Which solvable potential comes closest to a cored logarithmic potential in two dimensions?

In the continuum in two dimensions, H = −∇² + V(r) (ħ = 1, mass ½), with V(r) = 2 ln(1 + r²). With n radial nodes, bound the levels (n = 0, m = 0), (n = 0, |m| = 1), (n = 0, |m| = 2) and (n = 2, m = 0) by pointwise comparison with solvable potentials. Errors, in brackets, are relative to the kinetic energy.

Bounds are rounded outwards (lower ones down, upper ones up). Errors and the gap come from the printed numbers.

Let U be V plus the centrifugal term. If U − W ≥ c everywhere, min–max puts each level above c plus W's level, and U − W ≤ c puts it below. Each c is proved in interval arithmetic, for rounded parameters. Only some of the forms tried are listed. On each side the last is the best, leaving aside any that barely improves on a simpler one. Errors are measured from the middle of the node count's interval.

For n = 0, m = 0, U = 2 ln(1 + r²) − 0.25/r², and a validated node count gives 2.1676 < E < 2.1677, with a kinetic energy near 0.855.
- The Pöschl–Teller form, W = α²s(s − 1)/sinh²(αr) − α²b(b + 1) sech²(αr), has the level −α²(b − s − 2n)² if b > s + 2n. With α = 0.66, s = 0.5 and b = 2.61: W = −0.1089/sinh²(0.66r) − 4.10426676 sech²(0.66r) and U − W ≥ 4.0679, tightest at r ≈ 0 and 1.3. Adding −(0.66·2.11)² ≈ −1.9393 gives E ≥ 2.128 (4.6%).
- The oscillator form, W = s(s − 1)/r² + b²r², has the level b(4n + 2s + 1). With s = 0.5 and b = 0.996: W = −0.25/r² + 0.992016r² and U − W ≤ 0.3944, tightest at r ≈ 1.0. Adding 0.996·2 ≈ 1.9920 gives E ≤ 2.387 (26%).
- From above, the search found no gain from moving s away from 0.5 in the oscillator form.
The gap is 30%. This is how far the two best curves lie from U:
r | 0.15 | 0.42 | 0.88 | 1.5 | 2.3
probability inside r | 2% | 15% | 50% | 85% | 98%
Pöschl–Teller, below | 0.005 | 0.026 | 0.026 | 0.009 | 0.304
oscillator, above | 0.372 | 0.244 | 0.016 | 0.269 | 1.964

For n = 0, |m| = 1, U = 2 ln(1 + r²) + 0.75/r², and a validated node count gives 3.8300 < E < 3.8301, with a kinetic energy near 1.34.
- The Coulomb form, W = s(s − 1)/r² − b/r, has the level −b²/(2n + 2s)². With s = 1.5 and b = 3.39: W = 0.75/r² − 3.39/r and U − W ≥ 4.585, tightest at r ≈ 1.3. Adding −(3.39/3)² ≈ −1.277 gives E ≥ 3.30 (40%).
- Pöschl–Teller, with α = 0.48, s = 1.45 and b = 4.18: W = 0.150336/sinh²(0.48r) − 4.98871296 sech²(0.48r) and U − W ≥ 5.5089, tightest at r ≈ 0.75 and 2.1. Adding −(0.48·2.73)² ≈ −1.7171 gives E ≥ 3.791 (2.9%).
- Oscillator, with s = 1.5 and b = 0.728: W = 0.75/r² + 0.529984r² and U − W ≤ 1.187, tightest at r ≈ 1.7. Adding 0.728·4 ≈ 2.912 gives E ≤ 4.10 (20%).
- The trigonometric Rosen–Morse form, W = s(s − 1)α²/sin²(αr) − bα cot(αr), has the level −b²/(2n + 2s)² + α²(n + s)² inside a wall at π/α. With α = 0.59, s = 2.06 and b = 4.42: W = 0.76011116/sin²(0.59r) − 2.6078 cot(0.59r) and U − W ≤ 3.5951, tightest at r ≈ 0.83 and 2.1. Adding 1.2154² − (4.42/4.12)² ≈ 0.3263 gives E ≤ 3.922 (6.9%).

For n = 0, |m| = 2, U = 2 ln(1 + r²) + 3.75/r², and a validated node count gives 5.1241 < E < 5.1242, with a kinetic energy near 1.60.
- Coulomb, with s = 2.5 and b = 6.27: W = 3.75/r² − 6.27/r and U − W ≥ 6.353, tightest at r ≈ 2.0. Adding −(6.27/5)² ≈ −1.573 gives E ≥ 4.78 (22%).
- Pöschl–Teller, with α = 0.36, s = 2.32 and b = 5.84: W = 0.39688704/sinh²(0.36r) − 5.17694976 sech²(0.36r) and U − W ≥ 6.7025, tightest at r ≈ 1.3 and 2.7. Adding −(0.36·3.52)² ≈ −1.6058 gives E ≥ 5.096 (1.8%).
- Oscillator, with s = 2.5 and b = 0.557: W = 3.75/r² + 0.310249r² and U − W ≤ 2.038, tightest at r ≈ 2.3. Adding 0.557·6 ≈ 3.342 gives E ≤ 5.38 (16%).
- Trigonometric Rosen–Morse, with α = 0.36, s = 3.31 and b = 8.5: W = 0.99093456/sin²(0.36r) − 3.06 cot(0.36r) and U − W ≤ 5.3836, tightest at r ≈ 1.4 and 3.0. Adding 1.1916² − (8.5/6.62)² ≈ −0.2287 gives E ≤ 5.155 (1.9%).

For n = 2, m = 0, U = 2 ln(1 + r²) − 0.25/r², and a validated node count gives 6.508 < E < 6.509, with a kinetic energy near 1.68.
- Pöschl–Teller, with α = 0.36, s = 0.5 and b = 6.92: W = −0.0324/sinh²(0.36r) − 7.10290944 sech²(0.36r) and U − W ≥ 7.088, tightest at r ≈ 0 and 3.9. Adding −(0.36·2.42)² ≈ −0.759 gives E ≥ 6.32 (11%).
- Oscillator, with s = 0.5 and b = 0.372: W = −0.25/r² + 0.138384r² and U − W ≤ 3.481, tightest at r ≈ 3.7. Adding 0.372·10 ≈ 3.720 gives E ≤ 7.21 (42%).
- Trigonometric Rosen–Morse, with α = 0.36, s = 1.86 and b = 6.3: W = 0.20730816/sin²(0.36r) − 2.268 cot(0.36r) and U − W ≤ 5.783, tightest at r ≈ 0.66 and 4.6. Adding 1.3896² − (6.3/7.72)² ≈ 1.265 gives E ≤ 7.05 (32%).

By these comparisons, the step from (n = 0, |m| = 2) up to (n = 2, m = 0) is between 1.16 and 1.96, which proves their order.